The transverse-field Ising model on a 9-site fragment of the triangular lattice, at Γ = 0.5

With Pauli matrices on 9 sites, H = C − Γ Σ Xᵢ and C = Σ J ZᵢZⱼ over 12 bonds:
J = −1 on 1–2, 1–3, 2–3, 3–4, 3–5, 4–5, 4–7, 5–6, 5–7, 7–8, 7–9, 8–9
Bound the lowest energy E₀.

Bounds are rounded outwards (lower ones down, upper ones up), and the values g(b) are rounded down before they are summed. Errors come from the printed bounds.

C is least, −12, in 2 configurations, such as all up. So −12 − 9×0.5 = −16.5 ≤ E₀ ≤ −12. Give each site half of its bonds' energy, of size at most ½Σ|J|. Xᵢ anticommutes with that, so E₀ ≥ −√(0.5² + 0.5²) − 4×√(0.5² + 1²) − √(0.5² + 1.5²) − 3×√(0.5² + 2²) ≥ −12.946.

No off-diagonal element is positive, so E₀ ≥ min Hψ/ψ over configurations, for any ψ > 0 (Barta). Take ψ = r^(C/2) with r = 0.53. If flipping site i raises C by 2bᵢ, then Hψ/ψ = Σ g(bᵢ) with g(b) = −b/2 − 0.5×0.53ᵇ, which is at least −2.04 at b = 4, −1.575 at 3, −1.141 at 2, −0.765 at 1, −0.5 at 0, −0.444 at −1, −0.78 at −2, −1.859 at −3, −4.337 at −4. The worst configuration at each value of C:
C | configurations | down spins of the worst | Hψ/ψ
−12 | 2 | {} | 3g(4) + g(3) + 4g(2) + g(1) ≥ −13.024
−10 | 2 | {6} | 2g(4) + g(3) + 5g(2) + g(−1) ≥ −11.804
−8 | 16 | {1} | 2g(4) + g(3) + 3g(2) + g(1) + g(0) + g(−2) ≥ −11.123
−6 | 24 | {4} | 7g(2) + g(1) + g(−3) ≥ −10.611
−4 | 52 | {5} | 6g(2) + g(1) + g(−1) + g(−4) ≥ −12.392
−2 | 92 | {3,6} | g(4) + 2g(2) + g(1) + 3g(0) + g(−1) + g(−4) ≥ −11.368
0 | 96 | {1,5} | 3g(2) + g(1) + 2g(0) + g(−1) + g(−2) + g(−4) ≥ −10.749
2 | 120 | {1,2,4,5} | 2g(2) + 3g(0) + 2g(−1) + g(−2) + g(−4) ≥ −9.787
4 | 90 | {3,7} | g(1) + 5g(0) + g(−1) + 2g(−4) ≥ −12.383
6 | 18 | {3,6,7} | 4g(0) + 2g(−1) + g(−2) + 2g(−4) ≥ −12.342
So Barta's bound is E₀ ≥ −13.024.

The eigenvector certifies −12.50628 ≤ E₀ ≤ −12.50627. It has mean X ≈ 0.22, and weight ≈ 0.87 on the 2 minima of C. Optimized Barta and Rayleigh bounds, with sizes counted after symmetry, and errors from that upper end relative to the 0.50627 that it gains below −12:
  log ψ ∝ C (1 parameter): −12.997 (96.9%) and −12.306 (40%)
  a weight per bond (6 parameters): −12.635 (25%) and −12.410 (19%)
  + ZᵢZⱼ at distance 2 (11 parameters): −12.557 (10%) and −12.473 (6.6%)
  + all ZᵢZⱼ (14 parameters): −12.533 (5.3%) and −12.489 (3.4%)
  + any function of each bᵢ (19 parameters): −12.5157 (1.9%) and −12.5027 (0.71%)
Minimizing ⟨H⟩ subject only to ⟨O†O⟩ ≥ 0 needs no enumeration. It gives −12.593 (17%; 47 moments) with O spanned by 1 and single Paulis, −12.593 (17%; 90 moments) with bond ZZ too and −12.5075 (0.24%; 427 moments, 0.2 s) with all bond strings.

The two simple lower bounds at other fields, each retuned:
Γ | anticommutation ≥ | r | Barta ≥ | E₀ ≤
0.25 | −12.25 | 0.432 | −12.35 | −12.12
1 | −15.29 | 0.645 | −15.10 | −14.00
3 | −29.87 | 0.8416 | −29.33 | −28.20
10 | −90.92 | 0.9502 | −90.66 | −90.31